Is there a gap in a qubit chain with the move 011 ↔ 110?

Each site of an infinite chain has the states |0⟩, |1⟩, and H = Σhᵢ, where hᵢ acts on 3 consecutive sites as P₁ + P₂, with orthogonal projectors on
P₁: |011⟩ − 2|110⟩
P₂: |001⟩
Bound Δ, the infimum of the positive spectrum over all finite defects and domain walls between zero-energy states.

All bounds are rounded outwards (lower ones down, upper ones up). The percentage width comes from the printed bounds, as does the percentage after “at least”, which is rounded down.

The moves conserve the count N(1). Up to period 3, the repeating patterns on which no term acts are 0, 1 and 01.

Upper bounds. H maps a finite defect in such patterns only to other shapes and positions of it, and any positive level among these is at least Δ (z is the Bloch phase per step, tried at ±1). A search of hundreds of defects for low levels gave these examples:
- …000 11 000… only hops, in steps of 1. On it 5H = 10 − 2z − 2z⁻¹. At z = 1 this is 6/5.
- …000 1 000… cannot move. On it H = 1.
- …111 0 111… only hops, in steps of 2. On it 5H = 5 − 2z − 2z⁻¹. At z = 1 this is 1/5.

On 4 sites, h₁+h₂ splits the strings on which it acts into connected classes:
0001 (and 2 more with this spectrum): 1
0011 0110 1100: [[6,−2,0], [−2,5,−2], [0,−2,4]]/5, eigenvalues 2/5, 1, 8/5
0111 1101 (and 1 more with this spectrum): [[1,−2], [−2,4]]/5, eigenvalues 0, 1

On 5 sites, h₁+h₂+h₃ has these classes:
00001 (and 6 more with this spectrum): 1
00011 00110 01100 11000: [[6,−2,0,0], [−2,10,−2,0], [0,−2,5,−2], [0,0,−2,4]]/5, characteristic polynomial (x − 1)(25x³ − 100x² + 112x − 32), eigenvalues 0.439, 1, 1.28, 2.28
00111 01101 11001: [[6,−2,0], [−2,5,−2], [0,−2,9]]/5, eigenvalues 3/5, 7/5, 2
01011 01110 11010 (and 1 more with this spectrum): [[1,−2,0], [−2,5,−2], [0,−2,4]]/5, eigenvalues 0, 3/5, 7/5
10011 10110 11100: [[6,−2,0], [−2,5,−2], [0,−2,4]]/5, eigenvalues 2/5, 1, 8/5
10111 11101: [[1,−2], [−2,4]]/5, eigenvalues 0, 1

A short certificate, checked exactly, is M = 0.35{h₁,h₂} + 0.5{h₂,h₃} + 0.15{h₃,h₄} + 0.4{h₁,h₃} + 0.6{h₂,h₄} + {h₁,h₄} + ΣᵢΣ_P aᵢ(P) Pᵢ ≥ 0, where h = ΣP:
projector | a₁, a₂, a₃, a₄ | 1 − Σa
P₁ | 0.13, 0.3, 0.22, 0.21 | 0.14
P₂ | 0.3, 0.3, 0.2, 0.06 | 0.14
The anticommutators have total weight 1 at each distance up to 3, as in H², and farther terms commute and have products ≥ 0. So the translates of M add up to at most H² − 0.14H, and Δ ≥ 0.14.

Lower bounds. Let εₘ be the least nonzero level of m consecutive terms with open ends. Terms more than 2 apart commute, so their products are ≥ 0, and ‖h‖ ≤ 1. Squaring the block and adding its translates, as Knabe did, then gives Δ ≥ (mεₘ − 2²)/(m − 2), which no length below makes positive. More flexibly, a semidefinite program makes Σᵢⱼhᵢhⱼ/(m − |i − j|) − γΣhᵢ/m + Y⊗1 − 1⊗Y ≥ 0 on the block, where Y acts on the excited states of m − 1 terms, within each class of strings that they connect. Over all translates Y cancels and only distant products are missing, so H² ≥ γH and Δ ≥ γ.
m | largest matrix | εₘ ≥ | in the class of | unknowns in Y | γ | seconds
3 | 4 | 2/5 | 10011 | 11 | 0.199999 | 0.06
4 | 6 | 0.3301 | 010011 | – | not run | 0.02
5 | 10 | 0.3301 | 1010011 | – | not run | 0.03
6 | 15 | 0.2920 | 01010011 | – | not run | 0.06
7 | 21 | 0.2920 | 101010011 | – | not run | 0.1
8 | 35 | 0.2687 | 0101010011 | – | not run | 0.2
9 | 56 | 0.2687 | 10101010011 | – | not run | 0.3

What mattered at m = 3. Each version of that inequality is limited by a worst block state (uncertified), whose products at distance 0, 1, … add up to about the best γ, in units of its energy. With Y = 0 it has 50, ≈0, 50% of its energy on successive terms (averaged over degenerate states), whereas Y forces equal shares.
version | % of its energy in the leading parts of h | products by distance | γ
Y = 0 | P₁: 100 | 1.000, ≈0, −1.200 | none
full | P₁: 100 | 1.000, ≈0, −0.800 | 0.199999

So 0.199999 ≤ Δ ≤ 1/5, a width of under 0.001% of the upper bound. The level ε₉ exceeds Δ by at least 34%.